Density-matrix bounds for AsBr₂ as Br1–As–Br2 bends, (5e, 5o)

The model geometry is C2v, with these bond lengths in Å: each As–Br 2.32. Angle: Br1–As–Br2 102°. From there the angle Br1–As–Br2 is set to θ = 90°, 105°, 120°, 135°, 150° and 165°. At each point H is the Coulomb Hamiltonian of 5 electrons in the 5 natural orbitals of a ²B₁ CASSCF/def2-SVP solution, with 49 inner orbitals (20 a₁, 6 a₂, 8 b₁, 15 b₂) kept full. This finite model is defined by its integrals in double precision, and its lower bounds say nothing about the continuum.

Orbitals at 105° (C2v labels; main atomic weights; outer means beyond the valence shells):
1 (b₂): σ(As–Br); Br 4p 68%, As 4p 30%
2 (a₁): on As; As 4s 58%, As 4p 30%
3 (b₁): As 4pπ
4 (b₂): σ*(As–Br); As 4p 61%, Br 4p 25%, non-valence 11%
5 (a₁): partly outer

E(θ) is H's lowest doublet eigenvalue, in millihartree (mEh) from −7378.170 hartree. The correlation energy will mean its depth below Φ, the high-spin determinant of these orbitals with most weight in that state. How do the lower bounds hold up along this path, and what do they prove about its shape?

Energy bounds are rounded outwards (lower ones down, upper ones up). The gaps and percentages that follow come from the printed numbers, and are rounded up where marked ≤.

⟨H⟩ is linear in the one- and two-electron density matrices (the moments), so its minimum under conditions that every state obeys is a lower bound, here certified in interval arithmetic. The minimizing moments are called the optimum. With annihilators a, occupations n = a†a and their total N, ⟨B†B⟩ ≥ 0 for any linear combination B of monomials aa (D), a†a† (Q) or a†a (G). For aaa (T1) or a†aa (T2), the three-electron terms cancel in ⟨B†B + BB†⟩ ≥ 0. With S_z = S = 1/2, the sum rules are ⟨X(N↑ − 3)⟩ = ⟨X(N↓ − 2)⟩ = ⟨XS₊⟩ = 0 for X = 1 or a†a.

Full CI gives the trial state Ψ (²B₁), which is numerically exact, so the gaps below are the lower bounds' own slack.
θ | natural occupations | weight of Φ | correlation energy | E ≤
90° | 1.99 1.96 1.00 0.03 0.02 | 0.97 | 24.3 | −18.864
105° | 1.99 1.96 1.00 0.03 0.02 | 0.97 | 23.9 | −23.763
120° | 1.99 1.96 1.00 0.03 0.03 | 0.97 | 24.1 | −14.171
135° | 1.99 1.95 1.00 0.03 0.03 | 0.97 | 25.0 | 4.450
150° | 1.97 1.94 1.00 0.06 0.03 | 0.95 | 29.5 | 26.676
165° | 1.97 1.91 1.00 0.09 0.03 | 0.94 | 29.7 | 54.294

Lower bounds, with each gap as a share of the correlation energy:
θ | DQ | DQG | DQG+T1 | DQG+T1+T2
90° | −39.5 (85%) | −20.066 (4.9%) | −18.899 (0.14%) | −18.865 (≤ 0.0042%)
105° | −40.79 (71%) | −24.818 (4.4%) | −23.790 (0.11%) | −23.764 (≤ 0.0042%)
120° | −30.08 (66%) | −15.139 (4.0%) | −14.198 (0.11%) | −14.173 (≤ 0.0083%)
135° | −11.61 (64%) | 3.518 (3.7%) | 4.416 (0.14%) | 4.449 (≤ 0.0040%)
150° | 9.41 (59%) | 25.998 (2.3%) | 26.625 (0.17%) | 26.675 (≤ 0.0034%)
165° | 45.26 (30%) | 53.279 (3.4%) | 54.226 (0.23%) | 54.293 (≤ 0.0034%)
mean seconds | 0.02 | 0.04 | 0.08 | 0.3

Next is the DQG optimum, uncertified. An eigenvalue is the least value of a condition's mean square over B with coefficients of norm 1 (– if above −10⁻⁵).
θ | DQG gap | largest difference from Ψ's occupations | T1 eigenvalue | T2 eigenvalue | gap closed by T1
90° | 1.202 | 0.0045 | −0.0044 | −0.0076 | 97%
105° | 1.055 | 0.0040 | −0.0041 | −0.0067 | 97%
120° | 0.968 | 0.0039 | −0.0040 | −0.0064 | 97%
135° | 0.932 | 0.0036 | −0.0031 | −0.0052 | 96%
150° | 0.678 | 0.0043 | −0.0026 | −0.0042 | 92%
165° | 1.015 | 0.0040 | −0.0026 | −0.0040 | 93%

At 90°, where the DQG gap is largest in mEh, Ψ has the leading weights |22100⟩ 0.971, |20120⟩ 0.011, |21101⟩ 0.0062 (digits are occupations of that point's natural orbitals, in order). The DQG optimum violates T2, for example on orbitals 2 [on As], 3 [As 4pπ] and 5 [partly outer]. Take B₁ = a†₃↓a₃↑a₂↑ and B₂ = a†₂↓a₅↑a₂↑ (braces are anticommutators).
rounded mean of | Ψ | DQG
{B₁†, B₁} = n₂↑n₃↑(1−n₃↓) + (1−n₂↑)(1−n₃↑)n₃↓ = n₃↓ + n₂↑n₃↑ − n₂↑n₃↓ − n₃↑n₃↓ | 0.9766 | 0.9803
{B₂†, B₂} = n₂↑(1−n₂↓)n₅↑ + (1−n₂↑)n₂↓(1−n₅↑) | 0.0050 | 0.0021
{B₁†, B₂} = −[n₂↑ + (1−n₂↑)]a†₂↓a†₃↑a₅↑a₃↓ = −a†₂↓a†₃↑a₅↑a₃↓ | −0.0634 | −0.0680
In the last column the cross term's size exceeds the Cauchy–Schwarz limit √(0.9803×0.0021) = 0.0454. For B = B₁ + 10B₂, ⟨B†B + BB†⟩ = 0.9803 + 100×0.0021 − 20×0.0680 = −0.1697, against 0.2086 in Ψ. Alone, this 2×2 block gives E ≥ −19.908, closing 13% of the gap.

That optimum also violates T1, for example on orbitals 2 [on As], 4 [σ*(As–Br)] and 5 [partly outer]. Take B₁ = a₅↑a₄↓a₄↑ and B₂ = a₅↑a₂↓a₂↑.
rounded mean of | Ψ | DQG
{B₁†, B₁} = n₄↑n₄↓n₅↑ + (1−n₄↑)(1−n₄↓)(1−n₅↑) = 1 − n₄↑ − n₄↓ − n₅↑ + n₄↑n₄↓ + n₄↑n₅↑ + n₄↓n₅↑ | 0.9719 | 0.9769
{B₂†, B₂} = n₂↑n₂↓n₅↑ + (1−n₂↑)(1−n₂↓)(1−n₅↑) | 0.0109 | 0.0092
{B₁†, B₂} = [n₅↑ + (1−n₅↑)]a†₄↑a†₄↓a₂↓a₂↑ = a†₄↑a†₄↓a₂↓a₂↑ | −0.1017 | −0.1052
In the last column the cross term's size exceeds the Cauchy–Schwarz limit √(0.9769×0.0092) = 0.0948. For B = B₁ + 8B₂, ⟨B†B + BB†⟩ = 0.9769 + 64×0.0092 − 16×0.1052 = −0.1175, against 0.0423 in Ψ. Alone, this 2×2 block gives E ≥ −19.911, closing 13% of the gap.

At 105°, Ψ has the leading weights |22100⟩ 0.971, |20120⟩ 0.0099, |21101⟩ 0.0074. The DQG optimum violates T1, for example on orbitals 2 [on As], 4 [σ*(As–Br)] and 5 [partly outer]. Take B₁ = a₅↑a₄↓a₄↑ and B₂ = a₅↑a₂↓a₂↑.
rounded mean of | Ψ | DQG
{B₁†, B₁} = n₄↑n₄↓n₅↑ + (1−n₄↑)(1−n₄↓)(1−n₅↑) = 1 − n₄↑ − n₄↓ − n₅↑ + n₄↑n₄↓ + n₄↑n₅↑ + n₄↓n₅↑ | 0.9723 | 0.9774
{B₂†, B₂} = n₂↑n₂↓n₅↑ + (1−n₂↑)(1−n₂↓)(1−n₅↑) | 0.0101 | 0.0087
{B₁†, B₂} = [n₅↑ + (1−n₅↑)]a†₄↑a†₄↓a₂↓a₂↑ = a†₄↑a†₄↓a₂↓a₂↑ | −0.0980 | −0.1016
In the last column the cross term's size exceeds the Cauchy–Schwarz limit √(0.9774×0.0087) = 0.0922. For B = B₁ + 8B₂, ⟨B†B + BB†⟩ = 0.9774 + 64×0.0087 − 16×0.1016 = −0.0914, against 0.0507 in Ψ. Alone, this 2×2 block gives E ≥ −24.687, closing 12% of the gap.

That optimum also violates T2, for example on orbitals 2 [on As], 3 [As 4pπ] and 5 [partly outer]. Take B₁ = a†₃↓a₃↑a₂↑ and B₂ = a†₂↓a₅↑a₂↑.
rounded mean of | Ψ | DQG
{B₁†, B₁} = n₂↑n₃↑(1−n₃↓) + (1−n₂↑)(1−n₃↑)n₃↓ = n₃↓ + n₂↑n₃↑ − n₂↑n₃↓ − n₃↑n₃↓ | 0.9764 | 0.9799
{B₂†, B₂} = n₂↑(1−n₂↓)n₅↑ + (1−n₂↑)n₂↓(1−n₅↑) | 0.0059 | 0.0032
{B₁†, B₂} = −[n₂↑ + (1−n₂↑)]a†₂↓a†₃↑a₅↑a₃↓ = −a†₂↓a†₃↑a₅↑a₃↓ | 0.0692 | 0.0729
In the last column the cross term's size exceeds the Cauchy–Schwarz limit √(0.9799×0.0032) = 0.0560. For B = B₁ − 10B₂, ⟨B†B + BB†⟩ = 0.9799 + 100×0.0032 − 20×0.0729 = −0.1581, against 0.1824 in Ψ. Alone, this 2×2 block gives E ≥ −24.691, closing 12% of the gap.

At 165°, Ψ has the leading weights |22100⟩ 0.939, |20120⟩ 0.032, |11111⟩ 0.016. The DQG optimum violates T2, for example on orbitals 1 [σ(As–Br)], 4 [in-plane π*(As–Br)] and 5 [σ*(As–Br)]. Take B₁ = a†₅↓a₄↑a₁↓ and B₂ = a†₄↓a₅↑a₁↓.
rounded mean of | Ψ | DQG
{B₁†, B₁} = n₁↓n₄↑(1−n₅↓) + (1−n₁↓)(1−n₄↑)n₅↓ = n₅↓ + n₁↓n₄↑ − n₁↓n₅↓ − n₄↑n₅↓ | 0.0371 | 0.0394
{B₂†, B₂} = n₁↓(1−n₄↓)n₅↑ + (1−n₁↓)n₄↓(1−n₅↑) | 0.0058 | 0.0040
{B₁†, B₂} = −[n₁↓ + (1−n₁↓)]a†₄↑a†₄↓a₅↓a₅↑ = −a†₄↑a†₄↓a₅↓a₅↑ | −0.0133 | −0.0147
In the last column the cross term's size exceeds the Cauchy–Schwarz limit √(0.0394×0.0040) = 0.0126. For B = B₁ + 3B₂, ⟨B†B + BB†⟩ = 0.0394 + 9×0.0040 − 6×0.0147 = −0.0128, against 0.0095 in Ψ. Alone, this 2×2 block, the better of two tried, gives E ≥ 53.311, closing 3.2% of the gap.

One point's lower bound and another's upper bound enclose E(165°) − E(105°), which the trial energies put at 78.057.
conditions | at least | at most | width over that
DQG | 53.279 − (−23.763) = 77.042 | 54.294 − (−24.818) = 79.112 | 2.7%
DQG+T1 | 54.226 − (−23.763) = 77.989 | 54.294 − (−23.790) = 78.084 | 0.12%
DQG+T1+T2 | 54.293 − (−23.763) = 78.056 | 54.294 − (−23.764) = 78.058 | 0.0026%
DQG proves that 105° is the lowest of these points in this orbital space, whereas DQ cannot rule out 90° or 120°.